Casimir bounds for a Heisenberg magnet in a field on a graph of five sites and five bonds

Site i has spin sᵢ and spin vector Sᵢ (ħ = 1). Enclose the lowest eigenvalue E₀ of
  H = 3S₁·S₂ + S₁·S₃ + S₂·S₃ + 2S₃·S₄ + 3S₄·S₅ − 4Σᵢ Sᵢᶻ, with spin 1/2 on sites 1, 2 and 3; 5/2 on sites 4 and 5

Bounds are rounded outwards (lower ones down, upper ones up). Percentages come from the rounded numbers as printed.

Giving each term its own lowest eigenvalue, E₀ ≥ −119/2. Larger blocks can do better, and the addition of angular momenta solves some of them.

If the spins of two groups of sites add up to p ≥ q, the scalar product of their spin vectors is at least −q(p + 1). Two groups of sites whose spins add up to p and q have, at total spin S, a scalar product of at least [S(S+1) − p(p+1) − q(q+1)]/2. When a block's field μ equals one of its allowed values of S, S(S+1)/2 − μS is least there. Allowing single bonds to take shares of the field, write H as the sum of the left sides in
  2(−S₃ᶻ) ≥ −1
  3[S₁·S₂ − (S₁ + S₂)ᶻ] ≥ 3[(2 − 2·(3/4))/2 − 1] = −9/4
  S₁·S₃ − (S₁ + S₃)ᶻ ≥ (2 − 2·(3/4))/2 − 1 = −3/4
  S₂·S₃ − (S₂ + S₃)ᶻ ≥ −3/4
  2S₃·S₄ ≥ −2·(1/2)·(7/2) = −7/2
  2[S₄·S₅ − (S₄ + S₅)ᶻ] ≥ 2[(2 − 2·(35/4))/2 − 1] = −35/2
  S₄·S₅ − 2(S₄ + S₅)ᶻ ≥ (6 − 2·(35/4))/2 − 4 = −39/4
The shared terms add up: −2 − 1 − 1 = −4 for S₃ᶻ; −3 − 1 = −4 for S₁ᶻ, S₂ᶻ; 2 + 1 = 3 for S₄·S₅; −2 − 1·2 = −4 for S₄ᶻ, S₅ᶻ. So E₀ ≥ −71/2 = −35.5.

Allowing stars (a site with some of its neighbours), write H as the sum of the left sides in
  3[S₁·S₂ − (S₁ + S₂)ᶻ] ≥ −9/4
  (1/3)[S₁·S₃ − (S₁ + S₃)ᶻ] ≥ (1/3)[(2 − 2·(3/4))/2 − 1] = −1/4
  (1/3)[S₂·S₃ − (S₂ + S₃)ᶻ] ≥ −1/4
  (10/9)[S₄·S₅ − (S₄ + S₅)ᶻ] ≥ (10/9)[(2 − 2·(35/4))/2 − 1] = −175/18
  (1/9)[S₄·S₅ − 2(S₄ + S₅)ᶻ] ≥ (1/9)[(6 − 2·(35/4))/2 − 4] = −13/12
  (4/9)[S₃·(S₁ + S₂) − (3/2)(S₁ + S₂ + S₃)ᶻ] ≥ (4/9)[(15/4 − 3/4 − 2)/2 − 9/4] = −7/9
  (2/9)S₃·(S₁ + S₂ + S₄) ≥ −(2/9)·(1/2)·(9/2) = −1/2
  (16/9)[S₄·(S₃ + S₅) − (3/2)(S₃ + S₄ + S₅)ᶻ] ≥ (16/9)[(15/4 − 35/4 − 12)/2 − 9/4] = −172/9
Here −3 − 1/3 − (4/9)·(3/2) = −4 for S₁ᶻ, S₂ᶻ; 1/3 + 4/9 + 2/9 = 1 for S₁·S₃, S₂·S₃; −1/3 − 1/3 − (4/9)·(3/2) − (16/9)·(3/2) = −4 for S₃ᶻ; 10/9 + 1/9 + 16/9 = 3 for S₄·S₅; −10/9 − (1/9)·2 − (16/9)·(3/2) = −4 for S₄ᶻ, S₅ᶻ; 2/9 + 16/9 = 2 for S₃·S₄. So E₀ ≥ −611/18 ≥ −33.9445.

Over all pairs of a group with total spin S, Σ Sᵢ·Sⱼ = [S(S+1) − Σ sᵢ(sᵢ+1)]/2. Allowing fully connected groups, write H as the sum of the left sides in
  (5/2)[S₁·S₂ − (S₁ + S₂)ᶻ] ≥ (5/2)[(2 − 2·(3/4))/2 − 1] = −15/8
  (1/3)S₃·S₄ ≥ −(1/3)·(1/2)·(7/2) = −7/12
  (7/6)[S₄·S₅ − (S₄ + S₅)ᶻ] ≥ (7/6)[(2 − 2·(35/4))/2 − 1] = −245/24
  (1/6)[S₄·S₅ − 2(S₄ + S₅)ᶻ] ≥ (1/6)[(6 − 2·(35/4))/2 − 4] = −13/8
  (1/2)[S₃·(S₁ + S₂) − (3/2)(S₁ + S₂ + S₃)ᶻ] ≥ (1/2)[(15/4 − 3/4 − 2)/2 − 9/4] = −7/8
  (5/3)[S₄·(S₃ + S₅) − (3/2)(S₃ + S₄ + S₅)ᶻ] ≥ (5/3)[(15/4 − 35/4 − 12)/2 − 9/4] = −215/12
  (1/2)[S₁·S₂ + S₁·S₃ + S₂·S₃ − (3/2)(S₁ + S₂ + S₃)ᶻ] ≥ (1/2)[(15/4 − 3·(3/4))/2 − 9/4] = −3/4
Here 5/2 + 1/2 = 3 for S₁·S₂; −5/2 − (1/2)·(3/2) − (1/2)·(3/2) = −4 for S₁ᶻ, S₂ᶻ; 1/3 + 5/3 = 2 for S₃·S₄; 7/6 + 1/6 + 5/3 = 3 for S₄·S₅; −7/6 − (1/6)·2 − (5/3)·(3/2) = −4 for S₄ᶻ, S₅ᶻ; 1/2 + 1/2 = 1 for S₁·S₃, S₂·S₃; −(1/2)·(3/2) − (5/3)·(3/2) − (1/2)·(3/2) = −4 for S₃ᶻ. So E₀ ≥ −203/6 ≥ −33.8334.

For an upper bound, take the state with
  S₃ + S₅ (spin 3) and S₄ coupled to spin 1/2 up, with scalar product −10 and ⟨S₃ᶻ⟩ = 2/9, ⟨S₄ᶻ⟩ = −5/6, ⟨S₅ᶻ⟩ = 10/9
  S₁ᶻ = S₂ᶻ = 1/2
In a group of sites at its largest spin p, Sᵢ acts as sᵢ/p times the group's spin, and an inner bond gives sᵢsⱼ. The moments follow from a rule: if spins p and q are coupled to total spin S with Sᶻ = S, the first has the mean z component [S(S+1) + p(p+1) − q(q+1)]/(2S + 2). A bond between separate factors of the state gives ⟨Sᵢᶻ⟩⟨Sⱼᶻ⟩. This gives ⟨H⟩ = 3·(1/2)·(1/2) + (1/2)·(2/9) + (1/2)·(2/9) + 2·(−5/3) + 3·(−25/3) − 4·(3/2) = −1201/36 ≤ −33.3611.

Hence −33.8334 ≤ E₀ ≤ −33.3611, a gap of 1.4% of the trial energy's depth below the spectrum's mean (at 0). Numerically (uncertified) E₀ ≈ −33.4172, so the lower bound has 88% of the slack.